The mixture A₅B in a one-dimensional trap, with contact forces

Five bosons A of mass 1 and one particle B of mass 6 move in ℝ, each with p²/2m + ½mx² (ħ = ω = 1). A pair at distance r has V = −0.25δ(r) for AA and V = δ(r) for AB. E is the ground-state energy.

Bounds, including those on the pairs' levels, are rounded outwards (lower ones down, upper ones up). The gap and percentages come from the printed numbers.

The total mass is 5 + 6 = 11. Post's identity makes H − 1/2 a sum of pair terms ½wp² + ½kr² + V, with k = mm′/11 and w = (m + m′)²/(11mm′). For gδ(r) the lowest level is η√(wk), where 2Γ(¾ − η/2)/Γ(¼ − η/2) = −γ and γ = g/(w³k)^¼.
pair | number | k | w | √(wk) | γ | η | level ≥
AA | 10 | 1/11 | 4/11 | 0.1818 | −0.9723 | −0.3101 | −0.0564
AB | 5 | 6/11 | 49/66 | 0.63636 | 1.45486 | 0.99533 | 0.6333
So E ≥ 0.5 − 10 × 0.0564 + 5 × 0.6333 = 3.1025.

The internal kinetic energy of A₅ can be reshared, since any normalized mix of pᵢ − P/N, pⱼ − P′/N′ and two species' relative momentum is conjugate to r, with P and P′ their total momenta. A share s from N bosons of total mass M gives like pairs w = 4s/M, and n unlike pairs √w = Σ√(s(N − 1)²/Mn) + √((M + M′)²/11MM′n). A gives 0.67 (was 5/11) to AA and 0.33 (was 6/11) to AB (7 ms to optimize).
pair | w, rounded down | √(wk) | γ | η | level ≥
AA | 0.67 × 4/5 ≥ 0.53600 | 0.2207 | −0.7268 | −0.0487 | −0.0108
AB | [√(0.33 × 16/25) + √(11/150)]² ≥ 0.53343 | 0.5394 | 1.8642 | 1.0646 | 0.5742
Now E ≥ 0.5 − 10 × 0.0108 + 5 × 0.5742 = 3.2630.

From above take exp(−½Σar²), with a = 0.16 for AA and 0.2 for AB. A pair has ⟨r²⟩ = (1/2)R and ⟨δ⟩ = 1/√(πR), where R is its resistance in a network of conductances a. Modes within A have stiffness 5 × 0.16 + 1 × 0.2 = 1. Energies are rounded up.
pair | R | (1/4)a(1/m + 1/m′) | (1/4)kR | ⟨V⟩ | all such pairs
AA | 2/1 ≈ 2.000 | 0.0800 | 0.0455 | −0.0997 | 0.2580
AB | (4/5)/1 + 1/1.000 ≈ 1.800 | 0.0584 | 0.2455 | 0.4206 | 3.6225
With the centre of mass, E ≤ 4.3805.

So 3.2630 ≤ E ≤ 4.3805. The gap 1.1175 is 36% of the trial state's Σ|⟨V⟩| = 3.10, and resharing closed 13% of Post's. Gaussians of the unrounded widths overshoot the reshared levels by totals of 0.2360 for AA and 0.8299 for AB, leaving 0.0516 for the trial state's extra kinetic energy and rounding. Repulsion wins, as E is above the free 3.

Changing only AB gives:
V for AB | A's share to AB | Post | reshared | upper
−δ(r) | 0.64 | −3.124 | −3.020 | −1.596
0.5δ(r) | 0.25 | 2.523 | 2.766 | 3.249
2δ(r) | 0.42 | 3.695 | 3.762 | 6.280